Proving the ground-state spin of a linear bridge between formally t₂g¹ and t₂g⁵ ions as the crystal field varies

The cluster has eight orbitals and 10 electrons, with model parameters in eV:
- ion A: orbitals xz, yz and xy at ε = −1, with xy raised by 0.5; U = 6, J = 1
- ligand L: orbitals x and y at ε = −8; U = 4, J = 0.8
- ion B: orbitals xz, yz and xy at ε = −18.5, with xy raised by 0.5; U = 6, J = 1
Each atom has Σ εᵢnᵢ + U Σ nᵢ↑nᵢ↓, plus Kanamori's (U − 5J/2)nᵢnⱼ − 2J Sᵢ·Sⱼ + J(c†ᵢ↑c†ᵢ↓cⱼ↓cⱼ↑ + h.c.) for each pair of its orbitals. The hopping −t Σσ (c†ᵢσ cⱼσ + h.c.) has t = 0.9 for A(xz)–L(x), A(yz)–L(y), B(xz)–L(x) and B(yz)–L(y).

Let H(λ) be this Hamiltonian with λ eV added to the levels of A(yz) and B(yz). E(S) is the finite model's lowest energy with 10 electrons and total spin S. Which spin is lowest at each point of 0 ≤ λ ≤ 1?

Lower bounds are rounded down, intervals where the spin is proved are rounded inwards, and those that contain a crossing outwards. Percentages come from the printed intervals.

Values on a grid prove nothing in between, but each E is a minimum of functions linear in λ, and so is concave. It therefore lies above the chord through any two lower bounds, between their points, and below the straight line ⟨H(λ)⟩ of any one trial state, whose slope is that state's occupation of the raised orbitals. The lower bounds below come from verified Cholesky factorizations (the numbers of multiplets are 1176 for S = 0 and 1512 for S = 1; 4.6 s in all), and the lines from the lowest state at each point, rounded upwards.

λ | E(0) ≥ | line above E(0) | E(1) ≥ | line above E(1) | other spins ≥
0 | −69.9549 | −69.9548 + 2.2496λ | −69.7613 | −69.7612 + 2.3217λ | −67.6169
0.395 | −69.0758 | −69.9461 + 2.2036λ | −69.0744 | −69.5581 + 1.2249λ | −66.6960
0.4 | −69.0648 | −69.9459 + 2.2031λ | −69.0682 | −69.5579 + 1.2244λ | −66.6895
0.5 | −68.9238 | −69.5235 + 1.1995λ | −68.9463 | −69.5532 + 1.2141λ | −66.5607
1 | −68.3341 | −69.4951 + 1.1611λ | −68.3506 | −69.5214 + 1.1709λ | −65.9505

The lines above E(1) from λ = 0.5 and 1 meet at λ ≈ 0.7361, at a height of −68.6595. The nearest rival chord, under E(0), is at −68.6453 there and clears both ends too, so S = 1 on that whole interval. Between λ = 0 and 0.395, the chord under E(1) minus the line −69.9548 + 2.2496λ above E(0) goes from 0.1935 to −0.008192, which gives S = 0 from 0 up to 0.378. Between λ = 0.4 and 0.395, the chord under E(0) minus the line −69.5579 + 1.2244λ above E(1) goes from 0.00334 to −0.001538, which gives S = 1 from 0.4 down to 0.397. The points were chosen one at a time, each near the middle of a long stretch that was still open. Using every interval's chords and the lines from its two ends, they decide this much:

point added | proved | share of the range left open
0 and 1 | S = 0 on (0, 0.23); S = 1 on (0.97, 1) | 74%
0.5 | S = 0 on (0, 0.31); S = 1 on (0.48, 1) | 17%
0.4 | S = 0 on (0, 0.392); S = 1 on (0.397, 1) | 0.50%
0.395 | S = 0 on (0, 0.39632); S = 1 on (0.39658, 1) | 0.026%

The singlet and the triplet cross somewhere in 0.39632 ≤ λ ≤ 0.39658. At λ = 0.395 their lines' slopes are 2.2036 and 1.2249, so raising λ favours the triplet.